Delsarte–Yudin and Cohn–Woo three-point bounds for 40 particles on the sphere S⁶ with the Yukawa repulsion exp(−3r)/r

N = 40 classical particles lie on the unit sphere in ℝ⁷, and r is the chord between two. The energy E sums exp(−3r)/r over all 780 pairs, and E₀ is its minimum.

Bounds are rounded outwards (lower ones down, upper ones up). The percentages that pairs and triples leave or close come from the printed bounds.

Write exp(−3r)/r as f(t), with t = x·y = 1 − r²/2. The zonal polynomials of S⁶ are P₁ = t, P₂ = (7t² − 1)/6, P₃ = (3t³ − t)/2, P₄ = (33t⁴ − 18t² + 1)/16, P₅ = (143t⁵ − 110t³ + 15t)/48, … By the addition theorem, each structure factor S_k = 1 + (1/20) Σ_pairs P_k(t) is a sum of squares. For h = Σ c_k P_k,
E = 800 c₀ − 20 h(1) + Σ_pairs (f − h) + 20 Σ_(k≥1) c_k S_k,
so E₀ ≥ 800 c₀ − 20 h(1) if h ≤ f and c₁, c₂, … ≥ 0.

Where should h touch f? The uniform moments are ⟨t^j⟩ = 0, 1/7, 0, 1/21, 0, … If S₁ to S_m vanished, a particle's 39 partners would have Σ t^j = 40⟨t^j⟩ − 1 = −1, 33/7, −1, 19/21, −1, … up to j = m. Rule m, the Gauss or Radau quadrature for these sums, puts w partners at each root t of a polynomial. As f's derivatives are nonnegative, its Hermite interpolant there is an h ≤ f. Each has c_k ≥ 0, and proves E₀ ≥ 20 Σ w f. The last column is the rule's own 1 + Σ w P_(m+1)(t), which no real configuration can make negative. All entries are calculated from the unrounded t and w.
m | polynomial | t (w) | f(t) | lower bound | S_(m+1)
1 | 39t + 1 | −1/39 (39) | 0.009505 | 7.41 | −5.5
2 | (t + 1)(133t − 13) | −1 (4.38), 0.098 (34.62) | 0.001239, 0.01323 | 9.26 | −5.0
3 | 112t² + 21t − 13 | −0.447 (15.74), 0.260 (23.26) | 0.003570, 0.02135 | 11.053 | −0.35
4 | (t + 1)(117t² + 16t − 13) | −1 (0.32), −0.409 (16.44), 0.272 (22.23) | 0.001239, 0.003875, 0.02219 | 11.148 | 1.6
At m = 5, 15t³ + 63t² + 9t − 7 has a root outside (−1, 1). Rule 4 has S₆ = 2.4, S₇ = 0.020, S₈ = 0.76, S₉ = 0.98, S₁₀ = 1.5, and nothing negative up to k = 18, so by duality those degrees add nothing.

For an explicit h of degree 4, round the nodes to −1, −0.4, −0.4, 0.3, 0.3 (doubled where h is tangent). Calculated unrounded and shown to 6 decimals, f's divided differences are
order 0: 0.001239, 0.003947, 0.003947, 0.024285, 0.024285
order 1: 0.004513, 0.008486, 0.029055, 0.078921
order 2: 0.006622, 0.029383, 0.071238
order 3: 0.017509, 0.059792
order 4: 0.032526
h = 0.001239 + 0.004513(t + 1) + 0.006622(t + 1)(t + 0.4) + 0.017509(t + 1)(t + 0.4)² + 0.032526(t + 1)(t + 0.4)²(t − 0.3)
= 0.009641 + 0.026429t + 0.051798t² + 0.066298t³ + 0.032526t⁴
= 0.01859 + 0.048528 P₁ + 0.059606 P₂ + 0.044198 P₃ + 0.01577 P₄.
Here f − h = (t + 1)(t + 0.4)²(t − 0.3)² f⁽⁵⁾(ξ)/120 ≥ 0, h(1) = 0.186692 and E₀ ≥ 11.13.

Could real particles follow rule 4? Call its shells A, B, C. The polynomials ℓ_a = Σ ℓ_ak P_k that are 1 on shell a and 0 on the others are 0.0422 + 0.1818 P₁ + 1.1396 P₂, 0.3206 − 1.8092 P₁ − 2.1299 P₂, 0.6371 + 1.6274 P₁ + 0.9902 P₂. Sums of their products would be uniform averages, so a pair in shell c, at t, would carry 40 Σ ℓ_ak ℓ_bk P_k(t)/n_k − ℓ_a(1)δ_bc − ℓ_b(1)δ_ac triangles with the other sides a and b, where n_k = 1, 7, 27 counts harmonics. The table uses the unrounded t and ℓ, and takes each triangle on one of its sides.
ab on c | Gram determinant | count
AA on A | −4 | −0.921
AB on A | −1.984 | 2.444
AC on A | −0.53 | −2.198
BB on A | −0.668 | −7.871
BC on A | −0.019 | 21.872
CC on A | −0.296 | 2.557
BB on B | 0.363 | 3.895
BC on B | 0.683 | 11.704
CC on B | 0.625 | 10.095
CC on C | 0.818 | 13.727
The count is negative for AA on A, AC on A and BB on A. The count is positive, although a negative determinant forbids the triangle, for AB on A, BC on A and CC on A.

For three distinct particles x, y, z let u = x·y, v = x·z, p = y·z − uv and q = (1 − u²)(1 − v²). The zonal polynomials of the azimuths about x become Q₀ = 1, Q₁ = p, Q₂ = (6p² − q)/5, Q₃ = (8p³ − 3pq)/5, Q₄ = (80p⁴ − 48p²q + 3q²)/35, Q₅ = (24p⁵ − 20p³q + 3pq²)/7, … Averaged over triples, M_k[i, j] = 38⟨u^i v^j Q_k⟩ + ⟨u^(i+j) (1 − u²)^k⟩ is positive semidefinite, by the same addition theorem, and the Gram determinant requires q ≥ p². A semidefinite program adds this up to total degree D, and interval arithmetic verifies its bound.
D | moments | nearest shells t (w) with w > 0.06, uncertified | lower bound | seconds
8 | 40 | −1 (0.2), −0.82 (0.5), −0.4 (16.2), 0.27 (22.1), 0.52 (0.1) | 11.166 | 0.5
10 | 66 | −1 (0.1), −0.8 (0.7), −0.41 (14.3), −0.2 (2.2), 0.28 (21.7) | 11.183 | 1.8
12 | 101 | …, −0.86 (0.1), −0.54 (6.3), −0.31 (10.8), 0.11 (1.3), 0.28 (20.4) | 11.193 | 2.5
14 | 146 | …, −0.59 (3.4), −0.37 (12.1), −0.15 (1.6), 0.19 (4.9), 0.3 (16.8) | 11.2000 | 15
16 | 203 | …, −0.42 (6.7), −0.29 (6.7), 0.1 (1.1), 0.27 (16.9), 0.34 (3.8) | 11.2013 | 40

The best of 1000 numerical descents has, numerically, 15 kinds of site, with t from −0.998 to 0.441. Its verified energy gives 11.2013 ≤ E₀ ≤ 11.2981. Random positions average 18.547, so the correlation energy (the amount that the upper bound saves) is 7.249. Pairs alone leave 2.1% of the correlation energy. Triples close 12.0% of that at D = 8, 23.3% at D = 10, 30.0% at D = 12, 34.6% at D = 14 and 35.5% at D = 16, leaving 1.3%.

At D = 10 the gain over pairs (uncertified) falls to 79% without M₀, 20% without M₁, 47% without M₂ and 34% without M₃. It stays above 95% without any one of q ≥ p², M₄ and M₅. At D = 16, S₁ to S₆ are 0, 0.00045, 0, 0.027, 1.7, 1.9 in the relaxed optimum (where 0 means under 10⁻⁴) and 2.3×10⁻⁶, 0.00099, 0.032, 0.051, 1.8, 1.7 in the trial. On the trial, the certificate's slack comes from M₃ (34%), penalized triangles (23%), M₀ (14%), M₁ (14%), M₄ (8%), M₂ (7%) and smaller terms (under 1%). No pair's slack can exceed the gap, so interval bounds on it show that a ground state has every r ≥ 0.35.